Levels of a potential that changes its power in two dimensions, bounded by its classical partition function

In the continuum in two dimensions, H = −∇² + V(r) (ħ = 1, mass ½), with V(r) = 30(1 + r²)^(3/2). Bound the lowest level E for |m| = 0, 1, 2, 5, 7, 8 and 10, from integrals of the Boltzmann factor e^(−tV). Errors, in brackets, are relative to the kinetic energy.

Bounds are rounded outwards (lower ones down, upper ones up). Errors come from the printed numbers, unless stated otherwise.

Dividing out r^|m| makes each of these levels a ground state in D = 2 + 2|m| dimensions. There the classical partition function is Z = cJ/t^(D/2), with J = ∫r^(D−1) e^(−tV) dr and c = 2^(1−D)/Γ(D/2). Golden–Thompson gives e^(−tE) ≤ Z for every t (Symanzik's bound). One can instead bound the kinetic energy by the density's entropy (log-Sobolev), and then use Gibbs' variational principle. That raises the bound to E ≥ (D ln(e/2) − ln Z)/t, which is exact for an oscillator. For comparison, Hardy's inequality gives E ≥ min[V + 0.25(D − 2)²/r²]. From above, ψ = e^(−tV/2) has the energy ⟨V⟩ + 0.25t²⟨V′²⟩, where V′ = 90r√(1 + r²). Integrals are enclosed in interval arithmetic, and errors are measured from the middle of a validated node count's interval.

For m = 0, D = 2, c = 1/2 and 43.85551 < E < 43.85552, with a kinetic energy near 7.12.
- Symanzik, at t = 0.19: J ≈ 0.0001862 and ln Z ≈ −7.621, so E ≥ 40.11 (53%).
- Log-Sobolev, at t = 0.14: J ≈ 0.00111587, so tE is at least about 0.61371 + 5.52516, and E ≥ 43.8490 (0.092%). Numerically, Gibbs' step causes 74% of the unrounded error.
- The trial state, at t = 0.14: ⟨V⟩ ≈ 36.7582 and ⟨V′²⟩ ≈ 1452.36, so E ≤ 43.875 (0.27%).

The log-Sobolev bound in the other sectors:
|m| | c | t | J | ln Z | lower
1 | 1/8 | 0.137 | 0.00017944 | −6.7296 | 58.080 (0.11%)
2 | 1/64 | 0.134 | 0.000057410 | −7.8944 | 72.653 (0.12%)
5 | 1/245760 | 0.128 | 0.000011632 | −11.4395 | 118.138 (0.12%)
7 | 1/165150720 | 0.124 | 0.00001082608 | −13.656132 | 149.724 (0.11%)
8 | 1/5284823040 | 0.122 | 0.000012937 | −14.7099 | 165.846 (0.11%)
10 | 1/7610145177600 | 0.12 | 0.0000213334 | −17.09284 | 198.696 (0.11%)

The other two lower bounds, the trial state's upper bound, and the true level with its uncertified kinetic energy:
|m| | Hardy | Symanzik | trial state | E between | ⟨T⟩
1 | 43.6 (99%) | 50.4 (53%) | 58.143 (0.32%) | 58.0956 and 58.0957 | 14.6
2 | 57.7 (67%) | 60.9 (53%) | 72.757 (0.35%) | 72.6791 and 72.6792 | 22.4
5 | 102.0 (34%) | 93.6 (52%) | 118.37 (0.37%) | 118.1949 and 118.1950 | 47.1
7 | 133.0 (26%) | 116.1 (52%) | 150.02 (0.34%) | 149.7982 and 149.7983 | 64.6
8 | 148.8 (23%) | 127.6 (52%) | 166.18 (0.34%) | 165.9302 and 165.9303 | 73.6
10 | 181.1 (19%) | 150.9 (52%) | 199.09 (0.32%) | 198.7954 and 198.7955 | 92.0

Hardy beats Symanzik for |m| = 5, 7, 8 and 10, but never beats log-Sobolev here.